Stark shift of 5-vinylpyrimidine at 20 kV/cm

Treat 5-vinylpyrimidine (SMILES C=Cc1cncnc1), with the dihedral C–C–C–C near 0°, as a rigid rotor with principal axes a, b and c, ignoring nuclear spin and any torsion or inversion (whose tunnelling can average away a component of a real dipole). Its calculated dipole (B3LYP/def2-SVPD) is 2.53 D along the a axis and 0.34 D along the b axis. With no angular momentum about the field, a state is a function of the field's direction n = (x, y, z) in the frame (a, b, c). In GHz, with its rounded rotational constants, a coupling of 0.5034 per D·kV/cm and L = −i n×∇ on the unit sphere,

H = 5.5 L_x² + 1.58 L_y² + 1.23 L_z² − 25.5x − 3.4y.

Bound its lowest eigenvalue E, and how well 20 kV/cm orients the dipole. All claims are about this model, not about experiment.

Bounds, including derived ones and any figure marked "at least", are rounded outwards (lower ones down, upper ones up), and the field term's minimum is rounded down. Gaps and percentages come from the printed bounds.

The field term alone gives E ≥ −25.7257. To use the kinetic energy, take Barta's bound E ≥ min Hψ/ψ with ψ = exp(k·n). The linear part of this local energy is (2.81k_x − 25.5)x + (6.73k_y − 3.4)y, when k_z = 0, and the rest is −5.5(n×k)_x² − 1.58(n×k)_y² − 1.23(n×k)_z². Cancelling the linear part, with k ≈ (9.07, 0.505, 0), proves E ≥ −132, worse than before. The better choice k = (2.6, 0.24, 0) has

Hψ/ψ ≈ −18.194x − 1.7848y − 0.0708x² + 1.535xy − 8.3148y² − 10.9976z².

Add 10.998(x² + y² + z² − 1), which is zero, and complete the squares:

10.93(x + 0.07024y − 0.8325)² + 2.629(y − 0.09639)² + 0.0004z² − 18.5958.

Done in exact fractions, this gives E ≥ −18.596.

From above, k = (3, 0.27, 0) has |⟨n⟩| = coth 2|k| − 1/(2|k|) = 0.8340160, with |k| = 3.012125, and energy (0.8340160/3.012125)(1.405·3² + 3.365·0.27² − 25.5·3 − 3.4·0.27). Hence E ≤ −17.866.

For a convergent ladder, keep the spherical harmonics up to J, and within the rest replace the field term by its minimum, about −25.7257. That lowers H and leaves only shell J + 1 coupled; higher shells lie above 1.23(J + 2)(J + 3) − 25.7257. At J = 0 the coupled levels solve E = −25.5²/[3(−22.92 − E)] − 3.4²/[3(−19.00 − E)], the rest of shell 1 lies at −18.65, and the bound is the least of all these.

J | lower | Ritz (upper) | gap/|E| | time
0 | −31 | 0 | 173% | 4 ms
1 | −26 | −13 | 73% | 5 ms
2 | −20.4 | −17.0 | 19% | 5 ms
3 | −18.06 | −17.77 | 1.6% | 6 ms
4 | −17.895 | −17.880 | 0.084% | 6 ms
5 | −17.88897 | −17.88849 | 0.0027% | 7 ms
6 | −17.888809 | −17.888798 | 6.1×10⁻⁵% | 10 ms
7 | −17.888806 | −17.888805 | 5.6×10⁻⁶% | 10 ms

So the exponentials miss E by 4.0% from below and 0.13% from above, and the ladder passes them at J = 3 and J = 4. Second-order perturbation theory, −(25.5²/2.81 + 3.4²/6.73)/3 = −77.7, is too low by at least 59. Harmonic libration about the field, with quanta 7.955 and 9.210, gives half their sum less 25.7257, or −17.14, too high by at least 0.74. Taken alone, the dipole along a gives [−17.759, −17.758] and the dipole along b gives [−0.54368, −0.54367]; their sum is too low by at least 0.41.

E is concave in the field, and its slope against the relative field is −√(25.5² + 3.4²)⟨cos⟩, for the angle between dipole and field. At 19.8 and 20.2 kV/cm it is at least −17.67466 and −18.10318, against at most −17.8888 midway. So (−17.67466 + 17.8888)/0.01 ≤ √(25.5² + 3.4²)⟨cos⟩ ≤ (−17.8888 + 18.10318)/0.01, and for 5-vinylpyrimidine ⟨cos⟩ lies in [0.83239, 0.83334]. The last Ritz state has ⟨n⟩ = (0.83, 0.076, 0), uncertified, for a dipole along (0.991, 0.132, 0). The next eigenvalue of this H, 2.81 above E without a field, lies in [−5.973973, −5.973968] by the last row's matrices, which is 11.9148 to 11.9149 above it.

Gaps and ratios use the printed bounds unless stated. Intermediate decimals and uncertified values are each rounded from full precision. The comparisons with E use the table's best bounds, which are tighter than the worked exponentials'.